Solvable potentials from below for a quartic single well

(a) A particle on the line has H = −d²/dx² + V with V = x⁴/2 + x²/2 − 4x (ħ²/2m = 1). E₀ < E₁ < … are its levels. Bound the first levels from below, each by its own solvable potential, and enclose the spacing E₁ − E₀.
(b) As in (a), with V = x⁴/2 + x² − 4x.
(c) As in (a), with V = x⁴/2 + 2x² − 4x.

Bounds are rounded outwards (lower ones down, upper ones up). Percentages and bounds on E₁ − E₀ come from the rounded numbers as printed.

(a) By the min–max principle, V ≥ V₀ + C everywhere puts each level at least C above the matching level of V₀. The best V₀ can differ for each n.

Level n = 0. The harmonic potential V₀ = 16x²/9 − 32x/9 has levels eₙ = (4/3)(2n + 1) − 16/9. Since
  V − V₀ + 11/8 = x⁴/2 − 23x²/18 − 4x/9 + 11/8 = (1/2)(x² − 3/2)² + (2/9)(x − 1)² + 1/36 ≥ 0
min–max gives E₀ ≥ −4/9 − 11/8 = −131/72.

Level n = 1. The harmonic potential V₀ = 49x²/25 − 98x/25 has levels eₙ = (7/5)(2n + 1) − 49/25. Since
  V − V₀ + 7/6 = x⁴/2 − 73x²/50 − 2x/25 + 7/6 = (1/2)(x² − 3/2)² + (1/25)(x − 1)² + 1/600 ≥ 0
min–max gives E₁ ≥ 56/25 − 7/6 = 161/150.

Level n = 2. The harmonic potential V₀ = 9x²/4 − 15x/4 has levels eₙ = (3/2)(2n + 1) − 25/16. Since
  V − V₀ + 15/8 = x⁴/2 − 7x²/4 − x/4 + 15/8 = (1/2)(x² − 11/6)² + (1/12)(x − 3/2)² + 1/144 ≥ 0
min–max gives E₂ ≥ 95/16 − 15/8 = 65/16.

Upper bounds. The eigenvalues of H on any two-dimensional subspace, its Ritz values, lie above E₀ and E₁ in turn. Take φ = e^(−5(x − 2/3)²/6) and the orthogonal χ = (x − 2/3)φ. Matrix elements are taken as (g, Hh) = ∫(g′h′ + Vgh). Averaging over the normalized φ², x is Gaussian with mean 2/3 and variance 3/10, so ⟨x⟩ = 2/3, ⟨x²⟩ = 67/90, ⟨x³⟩ = 121/135, ⟨x⁴⟩ = 10267/8100, ⟨x⁵⟩ = 4667/2430 and ⟨x⁶⟩ = 463889/145800. Then
  (φ, Hφ) = ⟨x⁴/2 + 59x²/18 − 208x/27 + 100/81⟩ = 10267/16200 + 3953/1620 − 416/81 + 100/81 = −13403/16200
  (φ, Hχ) = ⟨x⁵/2 − x⁴/3 + 59x³/18 − 89x²/9 + 127x/27 + 70/243⟩ = 4667/4860 − 10267/24300 + 7139/2430 − 5963/810 + 254/81 + 70/243 = −104/225
  (χ, Hχ) = ⟨x⁶/2 − 2x⁵/3 + 7x⁴/2 − 326x³/27 + 260x²/27 − 152x/243 + 49/729⟩ = 463889/291600 − 4667/3645 + 71869/16200 − 39446/3645 + 1742/243 − 304/729 + 49/729 = 8033/10800
  ‖χ‖² = ⟨x² − 4x/3 + 4/9⟩ = 67/90 − 8/9 + 4/9 = 3/10
The Ritz values solve (E + 13403/16200)(E − 8033/3240) = 21632/30375, so E₀ ≤ 13381/16200 − √((124/75)² + 21632/30375) < −1.03 and E₁ ≤ 13381/16200 + √((124/75)² + 21632/30375) < 2.69.

So −1.82 ≤ E₀ ≤ −1.03 and 1.07 ≤ E₁ ≤ 2.69, which gives 2.10 ≤ E₁ − E₀ ≤ 4.51. Numerically (not certified) the levels are −1.075, 2.559 and 6.048, so the lower bounds −1.82, 1.07 and 4.06 miss by 21%, 41% and 55% of the first spacing.

(b) Level n = 0. The harmonic potential V₀ = 49x²/25 − 98x/25 has levels eₙ = (7/5)(2n + 1) − 49/25. Since
  V − V₀ + 27/50 = x⁴/2 − 24x²/25 − 2x/25 + 27/50 = (x − 1)²[(1/2)(x + 1)² + 1/25] ≥ 0
min–max gives E₀ ≥ −14/25 − 27/50 = −11/10.

Level n = 1. The harmonic potential V₀ = 9x²/4 − 15x/4 has levels eₙ = (3/2)(2n + 1) − 25/16. Since
  V − V₀ + 9/8 = x⁴/2 − 5x²/4 − x/4 + 9/8 = (1/2)(x² − 4/3)² + (1/12)(x − 3/2)² + 7/144 ≥ 0
min–max gives E₁ ≥ 47/16 − 9/8 = 29/16.

Level n = 2. The harmonic potential V₀ = 81x²/25 − 486x/125 has levels eₙ = (9/5)(2n + 1) − 729/625. Since
  V − V₀ + 17/6 = x⁴/2 − 56x²/25 − 14x/125 + 17/6 = (1/2)(x² − 7/3)² + (7/75)(x − 3/5)² + 436/5625 ≥ 0
min–max gives E₂ ≥ 4896/625 − 17/6 = 18751/3750.

Upper bounds. Take φ = e^(−(x − 2/3)²) and the orthogonal χ = (x − 2/3)φ. Averaging over the normalized φ², x is Gaussian with mean 2/3 and variance 1/4, so ⟨x⟩ = 2/3, ⟨x²⟩ = 25/36, ⟨x³⟩ = 43/54, ⟨x⁴⟩ = 1363/1296, ⟨x⁵⟩ = 2911/1944 and ⟨x⁶⟩ = 107911/46656. Then
  (φ, Hφ) = ⟨x⁴/2 + 5x² − 28x/3 + 16/9⟩ = 1363/2592 + 125/36 − 56/9 + 16/9 = −1157/2592
  (φ, Hχ) = ⟨x⁵/2 − x⁴/3 + 5x³ − 38x²/3 + 6x + 4/27⟩ = 2911/3888 − 1363/3888 + 215/54 − 475/54 + 4 + 4/27 = −29/108
  (χ, Hχ) = ⟨x⁶/2 − 2x⁵/3 + 47x⁴/9 − 16x³ + 112x²/9 − 32x/27 + 1/81⟩ = 107911/93312 − 2911/2916 + 64061/11664 − 344/27 + 700/81 − 64/81 + 1/81 = 8023/10368
  ‖χ‖² = ⟨x² − 4x/3 + 4/9⟩ = 25/36 − 8/9 + 4/9 = 1/4
The Ritz values solve (E + 1157/2592)(E − 8023/2592) = 841/2916, so E₀ ≤ 3433/2592 − √((85/48)² + 841/2916) < −0.52 and E₁ ≤ 3433/2592 + √((85/48)² + 841/2916) < 3.18.

So −1.10 ≤ E₀ ≤ −0.52 and 1.81 ≤ E₁ ≤ 3.18, which gives 2.33 ≤ E₁ − E₀ ≤ 4.28. Numerically (not certified) the levels are −0.557, 3.101 and 6.756, so the lower bounds −1.10, 1.81 and 5.00 miss by 15%, 35% and 48% of the first spacing.

(c) Level n = 0. The harmonic potential V₀ = 25x²/9 − 35x/9 has levels eₙ = (5/3)(2n + 1) − 49/36. Since
  V − V₀ + 5/12 = x⁴/2 − 7x²/9 − x/9 + 5/12 = (1/2)(x² − 5/6)² + (1/18)(x − 1)² + 1/72 ≥ 0
min–max gives E₀ ≥ 11/36 − 5/12 = −1/9.

Level n = 1. The harmonic potential V₀ = 81x²/25 − 486x/125 has levels eₙ = (9/5)(2n + 1) − 729/625. Since
  V − V₀ + 11/12 = x⁴/2 − 31x²/25 − 14x/125 + 11/12 = (1/2)(x² − 13/10)² + (3/50)(x − 14/15)² + 97/5000 ≥ 0
min–max gives E₁ ≥ 2646/625 − 11/12 = 24877/7500.

Level n = 2. The harmonic potential V₀ = 4x² − 4x has levels eₙ = 2(2n + 1) − 1. Since
  V − V₀ + 2 = x⁴/2 − 2x² + 2 = (1/2)(x² − 2)² ≥ 0
min–max gives E₂ ≥ 9 − 2 = 7.

Upper bounds. Take φ = e^(−(x − 1/2)²) and the orthogonal χ = (x − 1/2)φ. Averaging over the normalized φ², x is Gaussian with mean 1/2 and variance 1/4, so ⟨x⟩ = 1/2, ⟨x²⟩ = 1/2, ⟨x³⟩ = 1/2, ⟨x⁴⟩ = 5/8, ⟨x⁵⟩ = 13/16 and ⟨x⁶⟩ = 19/16. Then
  (φ, Hφ) = ⟨x⁴/2 + 6x² − 8x + 1⟩ = 5/16 + 3 − 4 + 1 = 5/16
  (φ, Hχ) = ⟨x⁵/2 − x⁴/4 + 6x³ − 11x² + 3x + 1/2⟩ = 13/32 − 5/32 + 3 − 11/2 + 3/2 + 1/2 = −1/4
  (χ, Hχ) = ⟨x⁶/2 − x⁵/2 + 49x⁴/8 − 14x³ + 13x²/2 + x + 1/4⟩ = 19/32 − 13/32 + 245/64 − 7 + 13/4 + 1/2 + 1/4 = 65/64
  ‖χ‖² = ⟨x² − x + 1/4⟩ = 1/2 − 1/2 + 1/4 = 1/4
The Ritz values solve (E − 5/16)(E − 65/16) = 1/4, so E₀ ≤ 35/16 − √((15/8)² + 1/4) = 35/16 − √241/8 < 0.25 and E₁ ≤ 35/16 + √((15/8)² + 1/4) = 35/16 + √241/8 < 4.13.

So −0.12 ≤ E₀ ≤ 0.25 and 3.31 ≤ E₁ ≤ 4.13, which gives 3.06 ≤ E₁ − E₀ ≤ 4.25. Numerically (not certified) the levels are 0.231, 4.089 and 8.097, so the lower bounds −0.12, 3.31 and 7.00 miss by 9.1%, 20% and 28% of the first spacing.